Nine strictly correlated electrons in a power-law dot

In the continuous plane, nine electrons have a density ρ ∝ (1 + r²/4)⁻⁵. Pairs at distance d repel with w = 1/d. V is the least mean repulsion of any plan, a joint distribution of the 9 positions with density ρ.

Bounds on V are rounded outwards (lower ones down, upper ones up), and percentages come from the printed numbers unless stated otherwise.

A first bound uses only ∫r²ρ = 9·(4/3) = 12. As Σ_{i<j} d² = 9Σ|r_i|² − |Σr_i|², the mean d² of the 36 pairs is at most (1/4)·12 = 3, and since w is falling and convex in d², V is at least 36 times w at that d²: V ≥ 20.7.

Upper bounds. The mean number N(r) within r is 1, 2, … at r = 0.346, 0.509, 0.653, 0.796, 0.948, 1.12, 1.35, 1.71. Cut ρ into 1800 thin annuli of equal weight, deal them into 200 equally likely configurations, optimize each one's angles and rotate it at random. Placing electrons at N(r) = t, 1 + t, 2 + t, … for 0 < t < 1 gives V ≤ 29.0651, the zigzag t, 2 − t, 2 + t, 4 − t, 4 + t, … gives 28.9256, and annealing the deal gives 28.8937 (5 s).

Lower bounds. Suppose w ≥ g = u(r) + u(r′) + Σ_{l≤L} K_l(r, r′) cos lθ at all radii and mutual angles θ, where each kernel K_l is positive semidefinite. Summed over all pairs and self-pairs, its term is a sum of squared multipole moments, which average at least those of ρ (zero for l > 0). So V ≥ 8∫ρu + ½∬ρρK₀ − ½Σ∫ρK_l(r, r). A semidefinite program finds g in 18 radial splines, and interval arithmetic checks it everywhere, lowering it slightly where needed. Gaps to the best plan are relative to its repulsion:
L | unknowns | V ≥ | gap | time | g at r = r′ = 0.87
0 | 171 | 21.8455 | 24% | 5 s | 0.575
1 | 342 | 26.9991 | 6.6% | 7 s | 0.804 + 0.312 cos θ
2 | 513 | 28.4347 | 1.6% | 7 s | 0.932 + 0.491 cos θ + 0.133 cos 2θ
3 | 684 | 28.8224 | 0.25% | 12 s | 1.007 + 0.602 cos θ + 0.211 cos 2θ + 0.058 cos 3θ
4 | 855 | 28.8665 | 0.094% | 19 s | 1.037 + 0.646 cos θ + 0.246 cos 2θ + 0.082 cos 3θ + 0.017 cos 4θ
6 | 1197 | 28.8678 | 0.090% | 22 s | 1.037 + 0.647 cos θ + 0.247 cos 2θ + 0.082 cos 3θ + 0.017 cos 4θ
Terms of g under 0.0005 in size are left out.

So 28.8678 ≤ V ≤ 28.8937. What follows is uncertified. In the best plan, multipole fluctuations account for 3% of the unrounded gap (l = 0), 11% (l = 1), 8% (l = 2), 17% (l = 3) and 3% (l = 4). The rest is any other l, w − g on the plan's pairs, and discretization.

The bound's derivative approximates the Kantorovich potential v = δV/δρ; a trap −v would balance the repulsion. The last three columns are averages over the best plan, for an electron at r and for the count within r:
r | N(r) | ρ | v − v(2.5) | r² × outward force | distance to nearest neighbour | count's variance
0.15 | 0.20 | 2.8 | 7.09 | 0.04 | 0.65 | 0.16
0.26 | 0.58 | 2.6 | 6.84 | 0.19 | 0.65 | 0.24
0.43 | 1.49 | 2.3 | 6.27 | 0.73 | 0.66 | 0.33
0.56 | 2.35 | 2.0 | 5.72 | 1.41 | 0.68 | 0.46
0.68 | 3.19 | 1.7 | 5.16 | 2.21 | 0.68 | 0.18
0.81 | 4.10 | 1.3 | 4.55 | 3.10 | 0.73 | 0.42
0.94 | 4.95 | 1.1 | 3.95 | 3.98 | 0.80 | 0.21
1.1 | 5.87 | 0.76 | 3.27 | 4.86 | 0.87 | 0.11
1.3 | 6.80 | 0.49 | 2.52 | 5.74 | 0.98 | 0.35
1.5 | 7.49 | 0.31 | 1.90 | 6.39 | 1.1 | 0.25
2 | 8.44 | 0.090 | 0.752 | 7.27 | 1.5 | 0.25
2.5 | 8.79 | 0.026 | 0 | 7.64 | 1.9 | 0.17

How closely the rounded series for g follow w at r = r′ = 0.87 (rounded and not yet lowered, they can slightly exceed it):
θ | w | L = 1 | L = 2 | L = 4 | L = 6
15° | 4.403 | 1.105 | 1.521 | 1.941 | 1.942
30° | 2.221 | 1.074 | 1.424 | 1.711 | 1.712
45° | 1.502 | 1.025 | 1.279 | 1.419 | 1.420
60° | 1.149 | 0.960 | 1.111 | 1.147 | 1.147
75° | 0.944 | 0.885 | 0.944 | 0.942 | 0.941
90° | 0.813 | 0.804 | 0.799 | 0.808 | 0.807
105° | 0.724 | 0.723 | 0.690 | 0.723 | 0.722
120° | 0.664 | 0.648 | 0.620 | 0.665 | 0.664
150° | 0.595 | 0.534 | 0.573 | 0.592 | 0.592
180° | 0.575 | 0.492 | 0.574 | 0.572 | 0.572

Each program's dual is a relaxed pair distribution. In any plan 9 + 2⟨Σ_{i<j} cos lθ⟩ is a mean square, but these distributions need to keep it nonnegative only for l ≤ L:
l | L = 1 | L = 2 | L = 4 | L = 6 | plan
1 | 0.4 | 0.1 | 0.3 | 0.3 | 0.2
2 | −57 | 1.9 | 0.3 | 0.3 | 0.2
3 | 30 | −45 | 5 | 5 | 4
4 | 64 | 38 | 4 | 2.9 | 1.7
5 | −21 | 6 | 7 | 7 | 1.7
6 | −29 | 40 | 36 | 39 | 34

Some of the plan's configurations, as radii and angles from the outermost, with their repulsion before rounding:
2.1 at 0°, 1.7 at 167°, 1.3 at 86°, 0.98 at 266°, 0.76 at 328°, 0.69 at 206°, 0.62 at 39°, 0.56 at 128°, 0.11 at 281°: repulsion 28.7
2.3 at 0°, 1.5 at 152°, 1.2 at 77°, 1.1 at 257°, 0.83 at 320°, 0.72 at 198°, 0.58 at 27°, 0.48 at 120°, 0.19 at 272°: repulsion 28.8
1.8 at 0°, 1.6 at 139°, 1.2 at 249°, 1.1 at 70°, 0.83 at 310°, 0.79 at 190°, 0.51 at 19°, 0.46 at 118°, 0.24 at 254°: repulsion 29.2
1.8 at 0°, 1.5 at 132°, 1.3 at 245°, 1.0 at 66°, 0.87 at 306°, 0.81 at 186°, 0.49 at 11°, 0.43 at 116°, 0.29 at 250°: repulsion 29.3
1.7 at 0°, 1.5 at 126°, 1.3 at 241°, 0.96 at 63°, 0.89 at 303°, 0.83 at 183°, 0.47 at 5°, 0.40 at 116°, 0.33 at 247°: repulsion 29.4